Quantum Max Cut on a graph with 9 vertices and 18 edges

On 9 qubits, hᵢⱼ = (1 − SWAPᵢⱼ)/2 projects on a singlet. Bound the top eigenvalue λ of Σ hᵢⱼ over the 18 edges 1–2, 1–3, 1–5, 2–3, 2–4, 2–5, 3–4, 3–5, 4–5, 5–6, 5–7, 5–8, 5–9, 6–7, 6–8, 7–8, 7–9, 8–9.

Bounds are rounded outwards (lower ones down, upper ones up). Percentages come from the printed bounds, and the share of λ that the matching achieves is rounded down.

Any state's score bounds λ from below. A maximum cut, {1,3,4,6,8,9} | {2,5,7}, misses 1–3, 2–5, 3–4, 5–7, 6–8, 8–9, and scores 12/2 as a product state. Singlets on the matching 1–5, 2–4, 6–8, 7–9 leave 1/4 on the other edges, and score 4 + 14/4 = 7.5.

From above, a star of d edges has Σh ≤ (d+1)/2, so the positive parts of 2⟨h⟩ − 1 form a fractional matching. Its dual, yᵢ + yⱼ ≥ 1 with y = 1/2 on every vertex, gives λ ≤ (18 + 4.5)/2 = 11.25.

Squares of Hermitian operators are nonnegative, and expand by h² = h and {hᵢⱼ, hᵢₖ} = (hᵢⱼ + hᵢₖ − hⱼₖ)/2. Images are under the 32 symmetries generated by (7 8), (6 9), (2 3), (1 4) and (1 6)(2 7)(3 8)(4 9).
  (5 − 3(h₁₂ + h₁₃ + h₁₅))² = 25 − 12(h₁₂ + h₁₃ + h₁₅) − 4.5(h₂₃ + h₂₅ + h₃₅), weight 2, 4 images
  (5 − 3(h₁₂ + h₂₃ + h₂₄ + h₂₅))² = 25 − 7.5(h₁₂ + h₂₃ + h₂₄ + h₂₅) − 4.5(h₁₃ + h₁₄ + h₁₅ + h₃₄ + h₃₅ + h₄₅), weight 2, 4 images
  (4 − (h₁₅ + h₂₅ + h₃₅ + h₄₅ + h₅₆ + h₅₇ + h₅₈ + h₅₉))² ≤ 16 − 3.5(h₁₅ + h₂₅ + h₃₅ + h₄₅ + h₅₆ + h₅₇ + h₅₈ + h₅₉) − 0.5(h₁₂ + h₁₃ + h₂₃ + h₂₄ + h₃₄ + h₆₇ + h₆₈ + h₇₈ + h₇₉ + h₈₉) (non-edges dropped), weight 2
The weighted sum is ≥ 0, with constant 4×2×25 + 4×2×25 + 2×16 = 432. Dropping non-edges, each coefficient of −h should reach 49:
  8 edges like 1–2: 2×12 + 2×7.5 + 2×4.5 + 2×0.5 = 49
  1–5, 4–5, 5–6, 5–9: 2×12 + 2×2×4.5 + 2×3.5 = 49
  2–3, 7–8: 2×2×4.5 + 2×2×7.5 + 2×0.5 = 49
  2–5, 3–5, 5–7, 5–8: 3×2×4.5 + 2×7.5 + 2×3.5 = 49
So λ ≤ 432/49 < 8.8164.

Diagonalization certifies 7.99999 ≤ λ ≤ 8.00001. Measured from the lower end, the stars are 41% off and these squares 10%. At level k of a hierarchy, a semidefinite program finds the best sum of squares of degree-k polynomials in Paulis or swaps:
  Pauli level 1 (8 moments): λ ≤ 9.7501, 22% off
  swap level 1 (49 moments): λ ≤ 8.3580, 4.5% off
  Pauli level 2 (49 moments): λ ≤ 8.3177, 4.0% off
  swap level 1 plus products of two edges (97 moments, 0.2 s): λ ≤ 8.00001, <0.001% off

Uncertified ⟨h⟩ at swap level 1 (in brackets, one of several top eigenstates, symmetrized), for one edge of each symmetry class: 0.63 (0.56) on 1–2, 0.42 (0.44) on 1–5, 0.17 (0.25) on 2–3, 0.34 (0.31) on 2–5. The relaxation puts 4.179 on the 10 pairs within {1…5}, where a total spin ≥ 1/2 allows (5 − 1)(5 + 3)/8 = 4. That constraint with its symmetry images gives 8.00001, closing over 99% of the gap. Summed before rounding, the relaxation puts 4.179 on 1–2, 1–3, 1–5, 2–3, 2–4, 2–5, 3–4, 3–5, 4–5, whose top eigenvalue is ≈ 4.000. That constraint with its symmetry images gives 8.00001, closing over 99% of the gap.

Total spin 9/2 scores 0. For each lower total spin S, the top eigenvalue, and its bound from swap level 1 with ⟨hS²⟩ = S(S+1)⟨h⟩ imposed:
  S = 7/2, irrep [8,1], dimension 9 − 1 = 8: 4.5; bound 4.501
  S = 5/2, irrep [7,2], dimension 36 − 9 = 27: 6; bound 6.271
  S = 3/2, irrep [6,3], dimension 84 − 36 = 48: 7.5; bound 7.701
  S = 1/2, irrep [5,4], dimension 126 − 84 = 42: 8; bound 8.356
Only S = 1/2 has a bound reaching λ.

By the printed squares alone, the matching achieves 7.5/8.8164 ≥ 85.0% of λ.